Ranking 5 shapes of H₄³⁺

Shape I: Sites 1–4 are fixed in order around a square of side 1.6 about the origin of the xy plane, with 1 on the x axis.
Shape II: Sites 1–4 are fixed at (0,1,0), (1,0,0), (2,0,1) and (3,1,1), in units of 1.6/√2.
Shape III: Sites 1–4 are fixed at (0,1,1), (1,0,0), (1,2,0) and (2,1,1), in units of 1.6/√3.
Shape IV: Sites 1–4 are fixed at (0,0,1), (1,1,0), (1,1,2) and (2,2,1), in units of 1.6/√3.
Shape V: Sites 1–4 are fixed in the xy plane at (0,0), (1,1), (3,1) and (5,1), with x in units of 0.8 and y in units of 0.8√3.
Each site holds a proton. An electron in ℝ³ has H = −½Δ − Σ Zᵢ/rᵢ in atomic units, Zᵢ being the 4 charges and rᵢ its distances to them. How do I, II, III, IV and V rank by the ground energy E, and by E + U with the nuclear repulsion U?

Bounds are rounded outwards (lower ones down, upper ones up). Differences and the percentage come from the printed bounds.

First, each one's point group, its repulsion, and the upper bound from an atomic orbital exp(−Zᵢrᵢ) on the best site:
I (D₄h): U = 4/1.6 + 2/√5.12 is in [3.3838, 3.3839]. Site 1 feels the potential 2/1.6 + 1/2.26 ≈ 1.69, and gives E ≤ −2.04.
II (C₂): U = 3/1.6 + 2/√7.68 + 1/√12.8 is in [2.8761, 2.8762]. Site 2 feels the potential 2/1.6 + 1/2.77 ≈ 1.61, and gives E ≤ −1.97.
III (D₂d): U = 4/1.6 + 2/√(10.24/3) is in [3.5825, 3.5826]. Site 1 feels the potential 2/1.6 + 1/1.85 ≈ 1.79, and gives E ≤ −2.12.
IV (D₂h): U = 4/1.6 + 1/√(10.24/3) + 1/√(20.48/3) is in [3.4239, 3.4240]. Site 2 feels the potential 2/1.6 + 1/1.85 ≈ 1.79, and gives E ≤ −2.12.
V (Cs): U = 3/1.6 + 1/√7.68 + 1/3.2 + 1/√17.92 is in [2.7845, 2.7846]. Site 3 feels the potential 2/1.6 + 1/2.77 ≈ 1.61, and gives E ≤ −1.97.

By Lieb's monotonicity theorem, E can't fall if none of the 6 distances shrinks.
E(I) ≤ E(II): going from one to the other stretches R₁₃ from 2.26 to 2.77, R₁₄ from 1.6 to 3.58 and R₂₄ from 2.26 to 2.77.
E(II) ≤ E(V): going from one to the other stretches R₁₄ from 3.58 to 4.23 and R₂₄ from 2.77 to 3.2.
E(III) ≤ E(I): sending III's sites 1–4 to I's 1, 2, 4, 3 stretches R₁₄ from 1.85 to 2.26 and R₂₃ from 1.85 to 2.26.
E(III) ≤ E(IV): going from one to the other stretches R₁₄ from 1.85 to 2.61.
E(IV) ≤ E(II): sending IV's sites 1–4 to II's 1, 2, 4, 3 stretches R₁₃ from 1.6 to 3.58, R₁₄ from 2.61 to 2.77 and R₂₃ from 1.85 to 2.77.

Write E = −k²/2. Relative to −½Δ + k²/2, each k/rᵢ has the eigenvalue 1/n on the nth shell of Sturmians (hydrogen orbitals with exponent k) about its site. Raising these to 1/(N+1) past shell N can only strengthen the attraction, and dropping them only weaken it, so finite matrices enclose E (Birman–Schwinger). The table has these enclosures, and how many of the 10 pairs they order.
N | I | II | III | IV | V | by E | by E+U | time
2 | [−2.64, −2.03] | [−2.47, −1.68] | [−2.74, −2.19] | [−2.67, −2.06] | [−2.45, −1.60] | 0 | 0 | 90 ms
4 | [−2.526, −2.478] | [−2.256, −2.159] | [−2.655, −2.616] | [−2.554, −2.506] | [−2.21, −2.07] | 8 | 8 | 90 ms
6 | [−2.515, −2.498] | [−2.238, −2.212] | [−2.646, −2.630] | [−2.543, −2.526] | [−2.182, −2.150] | 10 | 9 | 0.2 s
8 | [−2.5111, −2.5032] | [−2.233, −2.221] | [−2.6424, −2.6355] | [−2.5394, −2.5316] | [−2.176, −2.162] | 10 | 10 | 0.3 s
12 | [−2.5092, −2.5064] | [−2.2300, −2.2260] | [−2.6408, −2.6385] | [−2.5376, −2.5349] | [−2.1729, −2.1684] | 10 | 10 | 2.8 s

With the best bounds above, the differences in E are IV − III in [0.1009, 0.1059], I − IV in [0.0257, 0.0312], II − I in [0.2764, 0.2832] and V − II in [0.0531, 0.0616]. So III < IV < I < II < V. The widest enclosure is 0.97% of the least difference between III and V, 0.4656. The differences in E + U are II − V in [0.0299, 0.0386], I − II in [0.2244, 0.2314], IV − I in [0.0088, 0.0145] and III − IV in [0.0526, 0.0578]. So V < II < I < IV < III.